How much charge puts CaH²⁰⁺'s 2pπ level at −50?

An electron in ℝ³ has H = −½Δ − λ(20/r_A + 1/r_B) in atomic units, with A and B fixed 0.1 apart. 2pπ is the lowest level with axial angular momentum 1. We enclose the coupling λ at which its energy is −50.

Bounds are rounded outwards (lower ones down, upper ones up), and the denominator ⟨P·WP⟩ is rounded down. Gaps come from the printed bounds.

Put ξ = (r_A+r_B)/0.1, η = (r_B−r_A)/0.1 and ψ = (x+iy)e^(−0.5ξ)P(ξ,η), with AB along z. Times 2r_Ar_B, the equation becomes LP = λWP, with W = 2.1ξ + 1.9η ≥ 0.2 and
LP = −(ξ²−1)(P_ξξ − P_ξ) − 4ξ(P_ξ − 0.5P) − (1−η²)(P_ηη − 0.25P) + 4ηP_η.
L is symmetric for the weight [(ξ²−1)(1−η²)]e^(−ξ), under which ξ and η are independent, with ⟨ξ⟩ = 7/2, ⟨ξ²⟩ = 15, ⟨η²⟩ = 1/5, ⟨η⁴⟩ = 3/35, ⟨η⁶⟩ = 1/21, ⟨η⁸⟩ = 1/33 and ⟨η¹⁰⟩ = 3/143.

λ is the lowest eigenvalue of this problem, and Temple's bound needs a floor ρ under the second. The values of 1/λ are the eigenvalues of the attraction relative to −½Δ + 50. For one charge Z they are (1/10)Z times 1/2 (once), 1/3, 1/4, …, from hydrogen's levels at m = 1. By Weyl's inequality, the sum's second is at most A's second plus B's first. So 1/λ₂ ≤ (2)(1/3) + (1/10)(1/2), and ρ = 60/43 will do. Adding the two top ones already gives λ ≥ 20/21.

L acts as
L(1) = 0.25 + 2ξ − 0.25η²,
L(η) = 4.25η + 2ξη − 0.25η³,
L(η²) = −2 + 10.25η² + 2ξη² − 0.25η⁴,
L(η³) = −6η + 18.25η³ + 2ξη³ − 0.25η⁵,
so P = 44 + 20η + 5η² + η³ has LP = 1 + 88ξ + 79η + 40ξη + 40.25η² + 10ξη² + 13.25η³ + 2ξη³ − 1.25η⁴ − 0.25η⁵ and WP = 92.4ξ + 83.6η + 42ξη + 38η² + 10.5ξη² + 9.5η³ + 2.1ξη³ + 1.9η⁴.
Then ⟨P·LP⟩/⟨P·WP⟩ ≈ 15524.64/16222.30, the mean, is between 0.95699 and 0.957, so λ ≤ 0.957. The residual f = LP − 0.96WP is
1 − 0.704ξ − 1.256η − 0.32ξη + 3.77η² − 0.08ξη² + 4.13η³ − 0.016ξη³ − 3.074η⁴ − 0.25η⁵.
Averaged over η, f² is about 2.589 − 2.220ξ + 0.5401ξ², and its exact coefficients give ⟨f²⟩ ≤ 2.93. The variance is at most ⟨f²/W⟩/⟨P·WP⟩, and W ≥ 0.2 puts that under 2.93/(0.2×16222.30) ≤ 0.000904. Temple's bound, mean − variance/(ρ − mean), is λ ≥ 0.95699 − 0.000904/(60/43 − 0.957) ≥ 0.9549.

Goerisch's device recovers what W ≥ 0.2 wastes: for any polynomial w, ⟨f²/W⟩ ≤ 2⟨fw⟩ − ⟨Ww²⟩ + ⟨(f−Ww)²⟩/0.2. From 14.7 at w = 0, the best w of degrees (0,1) in ξ and η gives 3.84 (λ ≥ 0.95644), (1,2) gives 1.60 (λ ≥ 0.95676), (1,4) gives 0.922 (λ ≥ 0.95686), (2,6) gives 0.497 (λ ≥ 0.95692) and (4,8) gives 0.315 (λ ≥ 0.95694).

At w = 0, dropping any term but the 44 from 44 + 20η + 5η² + η³ leaves only λ ≤ 0.980 without 20η, [0.873, 0.958] without 5η² and [0.9528, 0.9571] without η³.

Lehmann's method maximizes Temple's bound over all P of given degrees in ξ and η, still with ρ = 60/43. The small w has the same degrees as P, and the large w, which the gap refers to, one more in ξ and two more in η. Each row raises whichever degree turns out to help more.
degrees | λ ≥ (small w) | λ ≥ (large w) | λ ≤ | gap/λ | time
(0,0) | none | 0.864 | 0.980 | 12% | 3 ms
(0,1) | 0.9051 | 0.9521 | 0.9577 | 0.59% | 5 ms
(0,2) | 0.95546 | 0.95679 | 0.95700 | 0.022% | 7 ms
(0,3) | 0.956667 | 0.956902 | 0.956993 | 0.0095% | 10 ms
(1,3) | 0.956905 | 0.956958 | 0.956986 | 0.0029% | 30 ms
(2,3) | 0.9569563 | 0.9569749 | 0.9569847 | 0.0010% | 70 ms
(3,3) | 0.9569715 | 0.9569805 | 0.9569846 | 0.00043% | 0.1 s
(4,3) | 0.9569766 | 0.9569826 | 0.9569845 | 0.00020% | 0.2 s
(5,3) | 0.9569784 | 0.9569834 | 0.9569845 | 0.00011% | 0.3 s

By scaling, charges 20 and 1 at the distance 0.1λ have the energy (−50)/λ². By the virial theorem, distance times energy falls as they part, so CaH²⁰⁺ at 0.1 has 2pπ below (−50)/0.956985 ≤ −52.24.